Weighted clusters for the spin-1/2 Heisenberg model on a partly bond-decorated hexaboride net, J = (1, 0.8)

Spins 1/2 sit on the infinite hexaboride net with an extra site on each bond of one kind. Its 3D cell has nine sites (A1 to A6, B1 to B3), and B1(1,0,0) is B1 shifted by (1,0,0) cells. Each cell's 18 bonds form two symmetry classes:
class 1, J₁ = 1: A1–A2, A1–A4, A1–A5, A1–A6, A2–A3, A2–A4, A2–A6, A3–A4, A3–A5, A3–A6, A4–A5, A5–A6 (original bonds, making octahedra)
class 2, J₂ = 0.8: A1–B1(1,0,0), A2–B3(0,0,−1), A3–B1, A4–B2, A5–B3, A6–B2(0,1,0) (making three-site paths)
H = Σ J Sᵢ·Sⱼ counts each bond once, with ħ = 1. Bound the ground-state energy per site, e.

Bounds are rounded outwards (lower ones down, upper ones up), and a tiny safety margin can shift even round values. Unless stated otherwise, gaps and percentages come from the printed numbers.

Let c₁, c₂ be the means of ⟨S·S⟩ over each class. Then e = (4/3)c₁ + (8/15)c₂. Adding angular momenta shows 2c₂ ≥ −1 on a two-arm star (B1, A3, A1(−1,0,0)) and 3c₁ ≥ −3/4 on a triangle (A1, A2, A6). Multiplying by 4/15 and 4/9 and summing gives e ≥ −0.6000.

Any state bounds e from above. These repeat a unit along the given cell vectors, perhaps with commuting or disjoint gates on top, so that interval arithmetic can evaluate them on the infinite lattice.
optimized unit | repeated by | e ≤
nine unentangled spins | (1,0,0) (0,1,0) (0,0,1) | −0.3 + 10⁻⁶
nine spins with 18 commuting gates exp(−iθSᶻSᶻ), one a bond, in local axes | (1,0,0) (0,1,0) (0,0,1) | −0.4182
one 10-site and one 8-site cluster | (1,1,0) (1,0,1) (0,1,1) | −0.4205
one 10-site and one 8-site cluster joined by three 4-site and one 2-site gate | (1,0,0) (0,1,1) (0,1,−1) | −0.4466

For Anderson's cluster bound, spread one cell's total couplings, 12 for c₁ and 4.8 for c₂, over the matching terms in a cluster, to make an operator W. Averaged over its symmetry copies, ⟨W⟩ = 9e in the ground state, so e ≥ λ/9 for its lowest eigenvalue λ. The weights can be tuned, and other terms added with weights that cancel over equivalent places, since neither changes that average. These are six of 47 clusters tried with tuned weights, each the best trade-off of bound and simplicity in its size range, except IV, picked as a weaker contrast:
I, A1 with four of its five neighbours: A1, B1(1,0,0), A2, A4, A6
II, A1 with its five neighbours and one further site: A1, B1(1,0,0), A3(1,0,0), A2, A4, A5, A6
III, A1 with its five neighbours and five further sites: A1, A2, A4, A6, A5, A3, B1(1,0,0), A3(1,0,0), B3(0,0,−1), B2, B2(0,1,0)
IV, a class-1 square with its six neighbours and two further sites: A1, A2, A3, A5, A4, A6, B2, B2(0,1,0), B1, B3, B1(1,0,0), B3(0,0,−1)
V, a class-1 triangle with its six neighbours and four further sites: A1, A2, A6, A5, B3(0,0,−1), A3, A4, B1(1,0,0), B2(0,1,0), A3(1,0,0), A4(0,1,0), B1, B2
VI, a class-1 square with its six neighbours and six further sites: A1, A2, A3, A5, A4, A6, B2, B2(0,1,0), B1, B3, B1(1,0,0), B3(0,0,−1), A1(−1,0,0), A2(0,0,1), A3(1,0,0), A5(0,0,−1)

The table has certified lower bounds on e, with the number of free weights in brackets. The gap is from a row's best bound to the best trial state's energy, relative to that energy's magnitude, 0.4466.
cluster | sites | bonds by class | equal weights | tuned weights | added pair terms | added four-site terms | gap | seconds
I | 5 | 5+1 | −0.6977 | −0.5615 (2) | −0.5612 (3) | −0.5474 (4) | 23% | <0.1
II | 7 | 8+2 | −0.6001 | −0.5206 (2) | none free | none free | 17% | <0.1
III | 11 | 12+5 | −0.5250 | −0.4930 (10) | −0.4877 (28) | not run | 9.2% | 0.6
IV | 12 | 12+6 | −0.5158 | none free | none free | none free | 15% | 0.1
V | 13 | 12+7 | −0.5076 | −0.4867 (9) | −0.4803 (30) | not run | 7.5% | 2
VI | 16 | 12+10 | −0.5193 | −0.4778 (3) | −0.4763 (11) | not run | 6.7% | 13
On VI, tuned weights close 57% of the gap from −0.5193 and added pair terms 2.1%. The 11 sites of III beat the 12 of IV by 0.0281.

Number the sites of VI from 1 to 16. Each row's terms share its weight evenly.
for | terms | equal weight | mean in a ground state of that W | tuned weight
c₁ | 1–2, 1–4, 2–3, 3–4 | 4 | −0.240 | 4.2
c₁ | 1–5, 1–6, 2–5, 2–6, 3–5, 3–6, 4–5, 4–6 | 8 | −0.225 | 7.8
c₂ | 1–11, 2–12, 3–9, 4–10 | 1.92 | −0.150 | 3
c₂ | 5–7, 6–8 | 0.96 | −0.255 | 0.9
c₂ | 9–13, 10–14, 11–15, 12–16 | 1.92 | −0.718 | 0.9
Equal weights let c₂ be −0.718 on 9–13 but −0.150 on the equivalent 1–11. Tuning gives these two terms the weights 0.23 and 0.75, and both means become −0.436 in a mixture of the tuned W's lowest states. For total Sᶻ = 0, 1, 2, 3, 4, W's lowest levels are −4.3008, −4.3008, −4.2392, −3.9302, −3.5640, and no other sector goes below the least of them. With these rounded weights, interval Cholesky factorization proves W ≥ −4.3008, so e ≥ −0.4779. The table's −0.4778 comes from a separate certificate, with the weights tuned to seven decimals.

That optimum still tells apart operators that the lattice makes equivalent. Added terms equalize the sets (a), (b) and (c) in turn, each the best of up to four tried, using three of the eight further free weights.
set | added terms | mean just before its turn | weight
(a) | S·S on 7–8 | 0.208 | 0.175
(a) | S·S on 9–11, 10–12 | 0.137 | −0.175
(b) | S·S on 1–14, 1–16, 2–13, 2–15, 3–14, 3–16, 4–13, 4–15 | −0.096 | −0.228
(b) | S·S on 5–13, 5–14, 5–15, 5–16, 6–13, 6–14, 6–15, 6–16 | −0.079 | 0.228
(c) | S·S on 7–9, 7–10, 7–11, 7–12, 8–9, 8–10, 8–11, 8–12 | −0.132 | −0.161
(c) | S·S on 9–10, 9–12, 10–11, 11–12 | −0.097 | 0.161
The five earlier weights are now 3.946, 8.054, 2.866, 1.005, 0.929. With this rounding, W ≥ −4.2866, so e ≥ −0.4763, a gain of 0.0016. With unrounded weights, the three steps bring 71%, 7% and 21% of the gain (99% in all, owing to rounding).

So −0.4763 ≤ e ≤ −0.4466, which is 0.1466 to 0.1763 below the unentangled state's −0.3. Diagonalizing 18 sites with periods (1,0,0) (0,1,1) (0,1,−1) gives an uncertified −0.4768, which the lower bound rules out for the infinite lattice.
uncertified mean | optimum of cluster VI | best trial state | difference × coefficient in e
c₁ | −0.1844 | −0.1829 | 0.0020
c₂ | −0.4319 | −0.3803 | 0.0275
The last column adds up to 0.0295, which differs from cluster VI's gap of 0.0297 owing to rounding.

Retuning cluster V, without added terms, at other values of J₂ gives these bounds, beside its uncertified means:
J₂ | e ≥ | c₁ | c₂
0.2 | −0.3425 | −0.24 | −0.15
0.4 | −0.3764 | −0.21 | −0.34
0.6 | −0.4281 | −0.19 | −0.42
1 | −0.5481 | −0.18 | −0.47
1.2 | −0.6110 | −0.17 | −0.48
1.6 | −0.7391 | −0.17 | −0.48
Used as a trial state at another J₂, the original ground state has energy e + ((2/3)c₂)(J₂ − 0.8), which can't be below that row's bound. Since e ≤ −0.4466, J₂ = 1.6 gives c₂ ≥ (−0.7391 + 0.4466)/(8/15) ≥ −0.549 and J₂ = 0.4 gives c₂ ≤ (−0.3764 + 0.4466)/(−4/15) ≤ −0.263.